Building the Kantorovich potential of four dipoles on 11 sites of a triangular lattice

A finite lattice model has four dipoles, at most one per site. Along two unit vectors at 60°, the sites are A (2,0), B (3,0), C (0,1), D (1,1), E (2,1), F (3,1), G (0,2), H (1,2), J (2,2), K (0,3), L (1,3):

     A B
  C D E F
   G H J
    K L

The dipolar pair energy 400/r³ is rounded to w = 400, 77, 50, 22, 15 at squared distances r² = 1, 3, 4, 7, 9. The mean occupations are ρ = A 0.15, B 0.2, C 0.1, D 0.2, E 0.55, F 0.5, G 0.15, H 0.5, J 0.95, K 0.2, L 0.5. A plan is a mixture of configurations (lists of occupied sites) with these means, and V is the least mean repulsion of any plan. No quantum state with these occupations has less.

The pair energies are
    B  C   D   E   F   G   H   J   K   L
A 400 77 400 400  77  50  77  50  22  22
B     22  77 400 400  22  50  77  15  22
C        400  50  15 400  77  22  50  22
D            400  50 400 400  77  77  50
E                400  77 400 400  50  77
F                     22  77 400  22  50
G                        400  50 400  77
H                            400 400 400
J                                 77 400
K                                    400

Given any potential u on the sites, call a configuration's repulsion minus its sum of u its net energy. If c is the lowest of the 330 net energies, averaging gives V ≥ c + Σ u_i ρ_i. Start from the Fermi–Amaldi potential, 3/4 of Σ_{j≠i} w_ij ρ_j, rounded: u = A 401, B 460, C 204, D 550, E 799, F 581, G 413, H 816, J 663, K 449, L 569. The lowest is BDJK, with c = 400 − 460 − 550 − 663 − 449 = −1722, so V ≥ −1722 + 2486.6 = 764.6.

If every lowest configuration has at most k dipoles in a set S, but ρ(S) > k, raising u on S by δ gains δ(ρ(S) − k), until a fuller configuration ties. Each step scans many sets for an S with a large gain. It lists the configurations that are lowest, then one that ties with them soonest and its present net energy. A site written twice counts double, and is raised by 2δ.
1. S = EHJ has ρ = 2 but gets 1 from BDJK. BCHJ has 2 there, at 648 − 460 − 204 − 816 − 663 = −1495, so δ = 227. Now u = (401, 460, 204, 550, 1026, 581, 413, 1043, 890, 449, 569), c = −1949, V ≥ 991.6.
2. S = DEFHJL has ρ = 3.2 but gets 2 from BCHJ, BDJK. AFHL has 3 there, at 703 − 401 − 581 − 1043 − 569 = −1891, so δ = 58. Now u = (401, 460, 204, 608, 1084, 639, 413, 1101, 948, 449, 627), c = −2065, V ≥ 1061.2.
3. S = JL has ρ = 1.45 but gets 1 from AFHL, BCHJ, BDJK. EGJL has 2 there, at 1081 − 1084 − 413 − 948 − 627 = −1991, so δ = 74. Now u = (401, 460, 204, 608, 1084, 639, 413, 1101, 1022, 449, 701), c = −2139, V ≥ 1094.5.
4. S = BEFJ has ρ = 2.2 but gets at most 2 from AFHL, BCHJ, BDJK, EGJL. BEJK has 3 there, at 1019 − 460 − 1084 − 1022 − 449 = −1996, so δ = 143. Now u = (401, 603, 204, 608, 1227, 782, 413, 1101, 1165, 449, 701), c = −2425, V ≥ 1123.1.
5. S = FJ has ρ = 1.45 but gets 1 from BCHJ, BDJK, BEJK, EGJL. AFHJ has 2 there, at 1081 − 401 − 782 − 1101 − 1165 = −2368, so δ = 57. Now u = (401, 603, 204, 608, 1227, 839, 413, 1101, 1222, 449, 701), c = −2482, V ≥ 1148.75.
6. S = HJKL has ρ = 2.15 but gets 2 from AFHJ, BCHJ, BDJK, BEJK, EGJL. BHJK has 3 there, at 1019 − 603 − 1101 − 1222 − 449 = −2356, so δ = 126. Now u = (401, 603, 204, 608, 1227, 839, 413, 1227, 1348, 575, 827), c = −2734, V ≥ 1167.65.
7. S = CDFJL has ρ = 2.25 but gets at most 2 from AFHJ, BCHJ, BDJK, BEJK, BHJK, EGJL. BDJL has 3 there, at 703 − 603 − 608 − 1348 − 827 = −2683, so δ = 51. Now u = (401, 603, 255, 659, 1227, 890, 413, 1227, 1399, 575, 878), c = −2836, V ≥ 1180.4.
8. S = BEFJ has ρ = 2.2 but gets 2 from AFHJ, BCHJ, BDJK, BDJL, EGJL. BEJK has 3 there, at 1019 − 603 − 1227 − 1399 − 575 = −2785, so δ = 51. Now u = (401, 654, 255, 659, 1278, 941, 413, 1227, 1450, 575, 878), c = −2938, V ≥ 1190.6.
9. S = CDEFHJKL has ρ = 3.5 but gets 3 from AFHJ, BCHJ, BDJK, BDJL, BEJK, EGJL. DFJK has 4 there, at 703 − 659 − 941 − 1450 − 575 = −2922, so δ = 16. Now u = (401, 654, 271, 675, 1294, 957, 413, 1243, 1466, 591, 894), c = −2986, V ≥ 1198.6.
10. S = HJKL has ρ = 2.15 but gets 2 from AFHJ, BCHJ, BDJK, BDJL, BEJK, DFJK, EGJL. BHJK has 3 there, at 1019 − 654 − 1243 − 1466 − 591 = −2935, so δ = 51. Now u = (401, 654, 271, 675, 1294, 957, 413, 1294, 1517, 642, 945), c = −3088, V ≥ 1206.25.
11. S = DEHJ has ρ = 2.2 but gets 2 from AFHJ, BCHJ, BDJK, BDJL, BEJK, BHJK, DFJK, EGJL. BDHJ has 3 there, at 1081 − 654 − 675 − 1294 − 1517 = −3059, so δ = 29. Now u = (401, 654, 271, 704, 1323, 957, 413, 1323, 1546, 642, 945), c = −3146, V ≥ 1212.05.
12. S = ACDEHJKL has ρ = 3.15 but gets 3 from AFHJ, BCHJ, BDHJ, BDJK, BDJL, BEJK, BHJK, DFJK, EGJL. DEJK has 4 there, at 1081 − 704 − 1323 − 1546 − 642 = −3134, so δ = 12. Now u = (413, 654, 283, 716, 1335, 957, 413, 1335, 1558, 654, 957), c = −3182, V ≥ 1213.85.
13. S = CFJL has ρ = 2.05 but gets at most 2 from AFHJ, BCHJ, BDHJ, BDJK, BDJL, BEJK, BHJK, DEJK, DFJK, EGJL. CEJL has 3 there, at 971 − 283 − 1335 − 1558 − 957 = −3162, so δ = 20. Now u = (413, 654, 303, 716, 1335, 977, 413, 1335, 1578, 654, 977), c = −3222, V ≥ 1214.85.
14. S = BEFJ has ρ = 2.2 but gets 2 from AFHJ, BCHJ, BDJL, CEJL, DFJK, EGJL. BEJK has 3 there, at 1019 − 654 − 1335 − 1578 − 654 = −3202, so δ = 20. Now u = (413, 674, 303, 716, 1355, 997, 413, 1335, 1598, 654, 977), c = −3262, V ≥ 1218.85.
15. S = DEHJ has ρ = 2.2 but gets 2 from AFHJ, BCHJ, BDJL, BEJK, CEJL, DFJK, EGJL. BDHJ has 3 there, at 1081 − 674 − 716 − 1335 − 1598 = −3242, so δ = 20. Now u = (413, 674, 303, 736, 1375, 997, 413, 1355, 1618, 654, 977), c = −3302, V ≥ 1222.85.
16. S = HJKL has ρ = 2.15 but gets 2 from AFHJ, BCHJ, BDHJ, BDJL, BEJK, CEHJ, CEJL, DEJK, DEJL, DFHJ, DFJK, EGJL. BHJK has 3 there, at 1019 − 674 − 1355 − 1618 − 654 = −3282, so δ = 20. Now u = (413, 674, 303, 736, 1375, 997, 413, 1375, 1638, 674, 997), c = −3342, V ≥ 1225.85.
17. S = BEFHJL has ρ = 3.2 but gets at most 3 from AFHJ, BCHJ, BDHJ, BDJL, BEJK, BHJK, CEHJ, CEJL, DEJK, DEJL, DFHJ, DFJK, EGJL. EFHL has 4 there, at 1404 − 1375 − 997 − 1375 − 997 = −3340, so δ = 2. Now u = (413, 676, 303, 736, 1377, 999, 413, 1377, 1640, 674, 999), c = −3348, V ≥ 1226.25.
18. S = FJKL has ρ = 2.15 but gets at most 2 from AFHJ, BCHJ, BDHJ, BDJL, BEJK, BHJK, CEHJ, CEJL, DEJL, DFHJ, EFHL, EGJL. DFJL has 3 there, at 1027 − 736 − 999 − 1640 − 999 = −3347, so δ = 1. Now u = (413, 676, 303, 736, 1377, 1000, 413, 1377, 1641, 675, 1000), c = −3350, V ≥ 1226.4.
19. S = EFHJJKL has ρ = 4.15 but gets at most 4 from AFHJ, BDJL, BEJK, BHJK, CEJL, DEJL, DFHJ, DFJL, EFHL, EGJL. EFJK has 5 there, at 1349 − 1377 − 1000 − 1641 − 675 = −3344, so δ = 6. Now u = (413, 676, 303, 736, 1383, 1006, 413, 1383, 1653, 681, 1006), c = −3374, V ≥ 1227.3.
20. S = BEFHJJL has ρ = 4.15 but gets 4 from AFHJ, BEJK, BHJK, CEJL, DEJL, DFHJ, DFJL, EFHL, EFJK, EGJL. BHJL has 5 there, at 1349 − 676 − 1383 − 1653 − 1006 = −3369, so δ = 5. Now u = (413, 681, 303, 736, 1388, 1011, 413, 1388, 1663, 681, 1011), c = −3394, V ≥ 1228.05.

The lowest configurations can now be mixed into ρ, and such a plan attains the bound:
probability | configuration | repulsion | sum of u
0.15 | AFHJ | 77 + 77 + 50 + 77 + 400 + 400 = 1081 | 4475
0.15 | BHJL | 50 + 77 + 22 + 400 + 400 + 400 = 1349 | 4743
0.15 | DFHJ | 50 + 400 + 77 + 77 + 400 + 400 = 1404 | 4798
0.15 | EFJK | 400 + 400 + 50 + 400 + 22 + 77 = 1349 | 4743
0.15 | EGJL | 77 + 400 + 77 + 50 + 77 + 400 = 1081 | 4475
0.1 | CEJL | 50 + 22 + 22 + 400 + 77 + 400 = 971 | 4365
0.05 | BEJK | 400 + 77 + 15 + 400 + 50 + 77 = 1019 | 4413
0.05 | DEJL | 400 + 77 + 50 + 400 + 77 + 400 = 1404 | 4798
0.05 | EFHL | 400 + 400 + 77 + 77 + 50 + 400 = 1404 | 4798
Hence V = 0.15·1081 + 0.15·1349 + 0.15·1404 + 0.15·1349 + 0.15·1081 + 0.1·971 + 0.05·1019 + 0.05·1404 + 0.05·1404 = 1228.05, which is 429.23 below the mean field, Σ_{i<j} w_ij ρ_i ρ_j ≈ 1657.28. Relative to that 429.23, the gap was 108% initially, 18% after step 5, 5.1% after step 10, 1.2% after step 15 and 0.17% after step 19.